An electron and a repulsive charge in a disc with a harmonic potential and a Robin wall: local-energy bounds

In effective atomic units, H = −½∇² + 1/r + 0.00125r² acts in the 2D continuum region r < 5, with ∂ψ/∂r = −½ψ at r = 5. States go as e^(imφ). Bound E, the second level with m = −2, from both sides. Levels are counted within that sector.

Bounds, including intermediate ones, are rounded outwards (lower ones down, upper ones up). Gaps and shortfalls come from the printed numbers.

Since 1/r + 0.00125r² ≥ 0.23125, and the second level without it is at least 1.003, E ≥ 1.234.

Put r = 5x and write the radial function as r² f(x). On 0 < x < 1,
  Hf = [−16x f″ − 80f′ + (160 + 25x³)f]/(800x).
The boundary condition is f′(1) = −(9/2)f(1). Any such f with one simple node and a bounded local energy e = Hf/f is the second eigenfunction of H − e, with eigenvalue 0, so E lies between the extremes of e. The node is put at x = 3/4. For e to stay finite, f needs f′(0) = 2f(0) (the cusp) and f″(3/4) = −(20/3)f′(3/4).

The simplest choice is f = 135 + 270x − 1629x² + 1840x³ − 624x⁴ = (3 − 4x)(45 + 150x − 343x² + 156x³). Then e = (118656 − 134752x + 26085x² + 3750x³ − 8575x⁴ + 3900x⁵)/(36000 + 120000x − 274400x² + 124800x³), which is least near x = 0.65 and greatest at x = 0, so 1.29 ≤ E ≤ 3.296.

Degree 7 allows:
  f = (3 − 4x)(15 + 50x + x² − 139x³ − 22x⁴ + 175x⁵ − 76x⁶) = 45 + 90x − 197x² − 421x³ + 490x⁴ + 613x⁵ − 928x⁶ + 304x⁷,
  f′ = 90 − 394x − 1263x² + 1960x³ + 3065x⁴ − 5568x⁵ + 2128x⁶,
  f″ = −394 − 2526x + 5880x² + 12260x³ − 27840x⁴ + 12768x⁵,
  800x·Hf = 52224x + 109936x² − 317115x³ − 360710x⁴ + 984035x⁵ − 533533x⁶ + 60890x⁷ + 15325x⁸ − 23200x⁹ + 7600x¹⁰,
  e = (17408 + 59856x − 25897x² − 154766x³ + 121657x⁴ − 15635x⁵ − 550x⁶ + 4375x⁷ − 1900x⁸)/(12000 + 40000x + 800x² − 111200x³ − 17600x⁴ + 140000x⁵ − 60800x⁶).
Expand both polynomials in x^j(1 − x)^(8 − j):
j | numerator | denominator | ratio
0 | 17408 | 12000 | 1.451
1 | 199120 | 136000 | 1.464
2 | 880519 | 616800 | 1.428
3 | 1921676 | 1405600 | 1.367
4 | 2272892 | 1678400 | 1.354
5 | 1475201 | 1045600 | 1.411
6 | 490772 | 329600 | 1.489
7 | 72042 | 52800 | 1.364
8 | 4548 | 3200 | 1.421
The denominators are positive, so f has no other zero and e is a weighted mean of the ratios. Rows 4 and 6 prove 1.354 ≤ E ≤ 1.489. Subdivision sharpens that to 1.388 ≤ E ≤ 1.454, with e least near x = 0.47.

Degree 9 allows:
  f = (3 − 4x)(51 + 170x + 15x² − 409x³ − 232x⁴ + 393x⁵ + 523x⁶ − 709x⁷ + 212x⁸) = 153 + 306x − 635x² − 1287x³ + 940x⁴ + 2107x⁵ − 3x⁶ − 4219x⁷ + 3472x⁸ − 848x⁹,
  f′ = 306 − 1270x − 3861x² + 3760x³ + 10535x⁴ − 18x⁵ − 29533x⁶ + 27776x⁷ − 7632x⁸,
  f″ = −1270 − 7722x + 11280x² + 42140x³ − 90x⁴ − 177198x⁵ + 194432x⁶ − 61056x⁷,
  800x·Hf = 170880x + 330832x² − 683375x³ − 1358990x⁴ + 324125x⁵ + 5165153x⁶ − 5984532x⁷ + 2195651x⁸ − 135755x⁹ − 105475x¹⁰ + 86800x¹¹ − 21200x¹²,
  e = (56960 + 186224x + 20507x² − 425654x³ − 459497x⁴ + 1109055x⁵ − 516104x⁶ + 43745x⁷ + 13075x⁸ − 17725x⁹ + 5300x¹⁰)/(40800 + 136000x + 12000x² − 327200x³ − 185600x⁴ + 314400x⁵ + 418400x⁶ − 567200x⁷ + 169600x⁸).
Expand both polynomials in x^j(1 − x)^(10 − j):
j | numerator | denominator | ratio
0 | 56960 | 40800 | 1.3961
1 | 755824 | 544000 | 1.3894
2 | 4259723 | 3072000 | 1.3866
3 | 13277666 | 9560800 | 1.3888
4 | 24739537 | 17852000 | 1.3858
5 | 28379875 | 20419200 | 1.3899
6 | 20100140 | 14298400 | 1.4058
7 | 8608457 | 6078400 | 1.4162
8 | 2148507 | 1535200 | 1.3995
9 | 293631 | 207200 | 1.4171
10 | 15886 | 11200 | 1.4184
Rows 4 and 10 prove 1.3858 ≤ E ≤ 1.4184.

The next level in the sector is Δ ≈ 1.16 higher. Polynomials that share a numerical solution's node, near x = 0.7482, are fitted to flatten e about its energy. Checked exactly, they give:
degree | lower | upper | gap/Δ | seconds
6 | 1.30 | 1.52 | 0.19 | 0.01
8 | 1.394 | 1.406 | 0.010 | 0.02
10 | 1.39965 | 1.40008 | 3.7e-4 | 0.03
12 | 1.399850 | 1.399863 | 1.1e-5 | 0.04
15 | 1.399856336 | 1.399856364 | 2.4e-8 | 0.06

At E ≈ 1.400 the eigenfunction's series begins 1 + 2x − 4.17x² − 8.65x³ + 6.46x⁴ + 15.0x⁵, and f/153 begins 1 + 2x − 4.15x² − 8.41x³ + 6.14x⁴ + 13.8x⁵. The printed f of degree 9 has ⟨r⟩ ≈ 3.063, against 3.064 for the eigenfunction (both uncertified). Its bounds are 0.028 Δ apart, while its mean energy is only 4.8e-6 Δ below E (from unrounded values). With the node held at 3/4, the fit of degree 15 gives only 1.391 ≤ E ≤ 1.418, a gap of 0.023 Δ. The comparison bound falls short of the best upper bound by 0.14 Δ (potential's minimum).

Local-energy bounds on the same level as the outer wall moves:
outer wall's r | lower | upper
3.5 | 2.5446 | 2.5447
4.5 | 1.6641 | 1.6642
5 | 1.3998 | 1.3999
6.5 | 0.9260 | 0.9261